LiHe⁴⁺ at a bond length of 2 in a trap, lowest π state: a moment bootstrap for the energy, and which identities to add

An electron moves around two fixed nuclei on the z axis: A, of charge 3, at z = −1, and B, of charge 2, at z = 1. Its distances are a from A, b from B and r from the origin. A harmonic trap of frequency 1.5 is centred on the origin. E is the lowest level with angular momentum 1 about the z axis. In atomic units, without the constant Coulomb energy between A and B,
  H = −∇²/2 + V, with V = −3/a − 2/b + 9r²/8.
A large variational calculation gives E ≈ −0.09046 (computed). The task is to prove a lower bound without a basis set.

Use the prolate spheroidal coordinates λ = (a + b)/2 and μ = (a − b)/2, and let p = λ² − μ², so that λ ≥ 1, −1 ≤ μ ≤ 1 and V = 9(−1 + λ² + μ²)/8 − 5λ/p + μ/p. The lowest state is unique and has no nodes beyond those that its symmetry forces, so it is χ times a function of λ and μ, where χ = x + iy. As ∇²χ = 0, ∇²(χf) = χΔf, where Δf = ∇²f + 2∇χ·∇f/χ. Then
  |∇λ|² = (λ² − 1)/p, |∇μ|² = (1 − μ²)/p, ∇λ·∇μ = 0, Δλ = 4λ/p, Δμ = −4μ/p.

Let ψ be the lowest state, ⟨X⟩ the mean of X with weight |ψ|², and g = ∇ ln(ψ/χ). For any function f, ⟨f(H − E)⟩ = 0, which after integrating by parts reads
  ⟨f|g|²/2 + f(V − E) − Δf/4⟩ = 0.
For any vector field Y, integrating by parts gives
  ⟨Y·g + div Y/2⟩ = 0,
where div includes the weight |χ|², so that div(h∇v) = ∇h·∇v + hΔv. Here Y and ∇f must stay bounded near the charges, have no jumps, and grow at most like a power, so that no boundary term is left. The bootstrap keeps a few of these identities, forgets that they come from a wave function, and allows any probability distribution of the configuration and of g that satisfies them. The bound is the lowest energy of any allowed distribution. An identity that this distribution already satisfies can't improve it alone. One that it violates may not either, if other distributions tie with it. To prove a bound, add the identities with multipliers, so that f and Y become sums. Completing the square in g gives
  ⟨f(V − E) − Δf/4 + div Y/2 − |Y|²/(2f)⟩ ≤ 0, provided that f ≥ 0.
So if the function in these brackets is nowhere negative with E₀ in place of E, then (E − E₀)⟨f⟩ ≥ 0, and E ≥ E₀. “Proved” means that this was verified rigorously for all configurations by Bernstein subdivision. Proved bounds are rounded down, and the gaps and their percentages come from the bounds and E as printed. Limits are for ε → 0⁺, and a vanishing probability can still add to a mean that is large there. The distributions are rounded, so they meet even the kept identities only to within about 3% of their terms.

Each round scans a list of 28 simple identities for single additions, taking each f with its matching Y. It also looks for groups, by adding all the identities up to some degree and, if they gain, dropping the least useful in turn. It sets aside additions that gain too little, are numerically doubtful, or would bring more than 6 new identities or 17 in all. Of the rest it keeps the one with the largest estimate of ln(old gap/new gap)/(n + 1), even if another has a better bound. Here n is the number of identities added, and the gap is to the computed E. Any other additions shown are picked afterwards, and only if their bounds are worse and don't nearly tie. The tests on the distributions also come afterwards, and play no part in the choice.

Start with (1) and (2):
  (1) f = 1: ⟨|g|²⟩/2 + 9⟨−1 + λ² + μ²⟩/8 − 5⟨λ/p⟩ + ⟨μ/p⟩ − E = 0.
  (2) Y = ∇λ: ⟨∇λ·g⟩ + 2⟨λ/p⟩ = 0.
With f = 1 and Y = 3.3∇λ, E ≥ −1.99 is proved, which leaves a gap of 1.9 to the computed E.
The allowed distribution with the lowest energy is about this one (computed), which no wave function has:
  probability 1 at λ = 1.34, μ = −1 (on the axis, 0.34 from A), with g = −3.3∇λ

Round 1. Some of the candidate identities, tested on this distribution with E = −1.99:
  (3) Y = ∇μ: ⟨∇μ·g⟩ − 2⟨μ/p⟩ = 0.
    Here the left side is 0 + 2.51 ≈ 2.51.
  (4) Y = λ∇λ: ⟨λ∇λ·g⟩ + 5⟨λ²/p⟩/2 − ⟨1/p⟩/2 = 0.
    Here the left side is −4.42 + 5.64 − 0.63 ≈ 0.59.
  (5) Y = μ∇λ: ⟨μ∇λ·g⟩ + 2⟨λμ/p⟩ = 0.
    Here the left side is 3.30 − 3.37 ≈ −0.07.
  (6) f = μ: ⟨μ|g|²⟩/2 + ⟨μ/p⟩ − 5⟨λμ/p⟩ + ⟨μ²/p⟩ + 9⟨μ(−1 + λ² + μ²)⟩/8 − E⟨μ⟩ = 0.
    Here the left side is −5.45 − 1.26 + 8.42 + 1.26 − 2.02 − 1.99 ≈ −1.04.
Adding identities to those kept so far would give (computed):
  (3) and (4): E ≥ −0.23
  (3): E ≥ −0.84
  (5): no gain (meaning under about 1% of what is left to gain)
  (5) and (6): E ≥ −1.53
  (4): E ≥ −1.49
Keep (3) and (4). With f = 1 and Y = (1.28 + 1.22λ)∇λ + 0.5∇μ, E ≥ −0.232 is proved, which leaves a gap of 0.14.

Round 2. Some of the candidate identities:
  (7) f = λ: ⟨λ|g|²⟩/2 − ⟨λ/p⟩ − 5⟨λ²/p⟩ + 9⟨λ(−1 + λ² + μ²)⟩/8 + ⟨λμ/p⟩ − E⟨λ⟩ = 0.
  (8) Y = μ³∇μ: ⟨μ³∇μ·g⟩ + 3⟨μ²/p⟩/2 − 7⟨μ⁴/p⟩/2 = 0.
Adding identities to those kept so far would give (computed):
  (5) and (6): E ≥ −0.192
  (7): no gain
  (8): E ≥ −0.155
  (5): no gain
Keep (8). With f = 1 and Y = (1.238 + 1.23λ)∇λ + (0.4 − 0.16μ³)∇μ, E ≥ −0.157 is proved, which leaves a gap of 0.067.

Round 3. Some of the candidate identities:
  (9) Y = μ∇μ: ⟨μ∇μ·g⟩ + ⟨1/p⟩/2 − 5⟨μ²/p⟩/2 = 0.
Adding identities to those kept so far would give (computed):
  (7): no gain
  (9): E ≥ −0.104
  (5) and (6): E ≥ −0.150
Keep (9). With f = 1 and Y = (1.206 + 1.24λ)∇λ + (0.4593 + 0.22μ − 0.33μ³)∇μ, E ≥ −0.1047 is proved, which leaves a gap of 0.014.
The allowed distribution with the lowest energy is about this one (computed), which no wave function has:
  probability 0.45 at λ = 1.55, μ = −0.7 (0.85 from A), with g = −3.13∇λ − 0.42∇μ
  probability 0.32 at λ = 1.55, μ = 0.14 (1.4 from B), with g = −3.13∇λ − 0.49∇μ
  probability 0.23 at λ = 1, μ = 0.14 (between A and B, 0.86 from B), with g = −2.45∇λ − 0.49∇μ

Round 4. Some of the candidate identities, tested on this distribution with E = −0.1047:
  (10) f = λ²: ⟨λ²|g|²⟩/2 − ⟨(λ² − 1)/p⟩/2 − 2⟨λ²/p⟩ − 5⟨λ³/p⟩ + 9⟨λ²(−1 + λ² + μ²)⟩/8 + ⟨λ²μ/p⟩ − E⟨λ²⟩ = 0.
    Here the left side is 6.19 − 0.26 − 2.25 − 8.05 + 3.54 − 0.32 + 0.22 ≈ −0.93.
  (11) Y = λ∇μ: ⟨λ∇μ·g⟩ − 2⟨λμ/p⟩ = 0.
    Here the left side is −0.291 + 0.387 ≈ 0.096.
  (12) Y = λμ∇μ: ⟨λμ∇μ·g⟩ + ⟨λ/p⟩/2 − 5⟨λμ²/p⟩/2 = 0.
    Here the left side is 0.025 + 0.404 − 0.468 ≈ −0.039.
  (13) Y = μ²∇λ: ⟨μ²∇λ·g⟩ + 2⟨λμ²/p⟩ = 0.
    Here the left side is −0.518 + 0.375 ≈ −0.143.
  (5) as above.
    Here the left side is 0.640 − 0.387 ≈ 0.253.
  (14) Y = λ²∇λ: ⟨λ²∇λ·g⟩ + 3⟨λ³/p⟩ − ⟨λ/p⟩ = 0.
    Here the left side is −3.90 + 4.83 − 0.81 ≈ 0.12.
Adding identities to those kept so far would give (computed):
  (11): no gain
  (12): no gain
  (13): no gain
  (5): no gain
  (10) and (14): E ≥ −0.0975
Keep (10) and (14). Leaving one of them out would give, for example (computed):
  (10) alone: no gain
With f = 1 + 0.0042λ² and Y = (1.2987 + 1.085λ + 0.08λ²)∇λ + (0.4647 + 0.23μ − 0.34μ³)∇μ, E ≥ −0.0978 is proved, which leaves a gap of 0.0073.
The allowed distribution with the lowest energy is about this one (computed), which no wave function has:
  probability 0.497 at λ = 1.63, μ = −0.7 (0.93 from A), with g = −3.24∇λ − 0.42∇μ
  probability 0.5 at λ = 1.17, μ = 0.14 (1.0 from B), with g = −2.66∇λ − 0.49∇μ
  probability 0.003 at λ = 3.6, μ = −1 (on the axis, 2.6 from A), with g = −5.92∇λ − 0.55∇μ

Round 5. Some of the candidate identities, tested on this distribution with E = −0.0978:
  (15) Y = μ²∇μ: ⟨μ²∇μ·g⟩ + ⟨μ/p⟩ − 3⟨μ³/p⟩ = 0.
    Here the left side is −0.028 − 0.109 + 0.234 ≈ 0.097.
  (13) as above.
    Here the left side is −0.628 + 0.385 ≈ −0.243.
  (16) f = λμ: ⟨λμ|g|²⟩/2 − 5⟨λ²μ/p⟩ + ⟨λμ²/p⟩ + 9⟨λμ(−1 + λ² + μ²)⟩/8 − E⟨λμ⟩ = 0.
    Here the left side is −2.39 + 1.79 + 0.19 − 1.49 − 0.05 ≈ −1.95.
  (17) Y = λμ∇λ: ⟨λμ∇λ·g⟩ + 5⟨λ²μ/p⟩/2 − ⟨μ/p⟩/2 = 0.
    Here the left side is 1.41 − 0.90 + 0.05 ≈ 0.56.
  (7) as above.
    Here the left side is 4.07 − 0.81 − 5.60 + 2.37 − 0.20 + 0.14 ≈ −0.03.
  (11) as above.
    Here the left side is −0.288 + 0.404 ≈ 0.116.
Adding identities to those kept so far would give (computed):
  (15): E ≥ −0.0935
  (13): E ≥ −0.0970
  (16) and (17): E ≥ −0.0971
  (7): E ≥ −0.0970
  (11): E ≥ −0.0970
Keep (15). With f = 1 + 0.0042λ² and Y = (1.2975 + 1.085λ + 0.08λ²)∇λ + (0.4717 + 0.247μ + 0.042μ² − 0.311μ³)∇μ, E ≥ −0.0936 is proved, which leaves a gap of 0.0031.
The allowed distribution with the lowest energy is about this one (computed), which no wave function has:
  probability 0.579 at λ = 1.59, μ = −0.62 (0.97 from A), with g = −3.19∇λ − 0.4∇μ
  probability 0.41 at λ = 1.15, μ = 0.13 (1.0 from B), with g = −2.64∇λ − 0.5∇μ
  probability 0.007 at λ = 3, μ = −0.8 (2.2 from A), with g = −5.08∇λ − 0.44∇μ
  probability 0.004 at λ = 1.1, μ = 1 (on the axis, 0.10 from B), with g = −2.57∇λ − 0.45∇μ

Round 6. Some of the candidate identities, tested on this distribution with E = −0.0936:
  (17) as above.
    Here the left side is 1.33 − 0.88 + 0.05 ≈ 0.50.
  (6) as above.
    Here the left side is −1.32 − 0.11 + 1.00 + 0.13 − 0.80 − 0.03 ≈ −1.13.
  (5) as above.
    Here the left side is 0.798 − 0.401 ≈ 0.397.
Adding identities to those kept so far would give (computed):
  (17): E ≥ −0.0932
  (5), (6) and (17): E ≥ −0.0918
  (5): E ≥ −0.0930
Keep (5), (6) and (17). Leaving one of them out would give, for example (computed):
  (5) and (6) alone: E ≥ −0.0930
  (6) and (17) alone: E ≥ −0.0929
With f = 1 − 0.0856μ + 0.0057λ² and Y = (1.30248 + 1.075λ − 0.096μ + 0.09λ² − 0.11λμ)∇λ + (0.43197 + 0.217μ + 0.036μ² − 0.3152μ³)∇μ, E ≥ −0.0918 is proved, which leaves a gap of 0.0013.
The allowed distribution with the lowest energy is about this one (computed), which no wave function has:
  probability 0.45 at λ = 1.32, μ = 0.21 (1.1 from B), with g = −2.85∇λ − 0.48∇μ
  probability 0.29 at λ = 1.65, μ = −0.4 (1.3 from A), with g = −3.27∇λ − 0.35∇μ
  probability 0.16 at λ = 1.1, μ = −0.56 (0.54 from A), with g = −2.57∇λ − 0.36∇μ
  probability 0.069 at λ = 1.74, μ = −0.9 (0.84 from A), with g = −3.38∇λ − 0.45∇μ
  probability 0.02 at λ = 2.4, μ = 1 (on the axis, 1.4 from B), with g = −4.27∇λ − 0.39∇μ
  probability 0.011 at λ = 1.4, μ = 1 (on the axis, 0.40 from B), with g = −2.95∇λ − 0.4∇μ

Round 7. Some of the candidate identities, tested on this distribution with E = −0.0918:
  (11) as above.
    Here the left side is −0.269 + 0.268 ≈ −0.001.
  (18) Y = λ²∇μ: ⟨λ²∇μ·g⟩ − 2⟨λ²μ/p⟩ = 0.
    Here the left side is −0.364 + 0.371 ≈ 0.007.
  (16) as above.
    Here the left side is −0.604 + 0.927 + 0.177 − 0.353 − 0.019 ≈ 0.128.
Adding identities to those kept so far would give (computed):
  (11): E ≥ −0.09174
  (18): no gain
  (16): E ≥ −0.09151
Keep (16). With f = 1 − 0.09288μ + 0.0047λ² + 0.003λμ and Y = (1.29644 + 1.084λ − 0.112μ + 0.083λ² − 0.104λμ)∇λ + (0.42954 + 0.215μ + 0.0355μ² − 0.31372μ³)∇μ, E ≥ −0.09155 is proved, which leaves a gap of 0.0011.

Round 8. Some of the candidate identities:
  (19) f = μ²: ⟨μ²|g|²⟩/2 − ⟨(1 − μ²)/p⟩/2 + 2⟨μ²/p⟩ − 5⟨λμ²/p⟩ + ⟨μ³/p⟩ + 9⟨μ²(−1 + λ² + μ²)⟩/8 − E⟨μ²⟩ = 0.
  (20) Y = λμ²∇λ: ⟨λμ²∇λ·g⟩ + 5⟨λ²μ²/p⟩/2 − ⟨μ²/p⟩/2 = 0.
  (21) f = λ³: ⟨λ³|g|²⟩/2 − 3⟨λ(λ² − 1)/p⟩/2 − 3⟨λ³/p⟩ − 5⟨λ⁴/p⟩ + 9⟨λ³(−1 + λ² + μ²)⟩/8 + ⟨λ³μ/p⟩ − E⟨λ³⟩ = 0.
Adding identities to those kept so far would give (computed):
  (13): no gain
  (12): no gain
  (7): E ≥ −0.09149
  (13), (19), (20) and (21): E ≥ −0.09123
Keep (13), (19), (20) and (21). Leaving one of them out would give, for example (computed):
  (13), (19) and (20) alone: E ≥ −0.09132
  (13), (19) and (21) alone: E ≥ −0.09145
With f = 1 − 0.10834μ − 0.00356λ² + 0.0036λμ − 0.0351μ² + 0.0012λ³ and Y = (1.28648 + 1.0986λ − 0.134μ + 0.054λ² − 0.12λμ − 0.04μ² − 0.045λμ²)∇λ + (0.41686 + 0.1712μ + 0.0196μ² − 0.312μ³)∇μ, E ≥ −0.09125 is proved, which leaves a gap of 0.00079.

With 17 identities, the gap is 0.042% of the first one.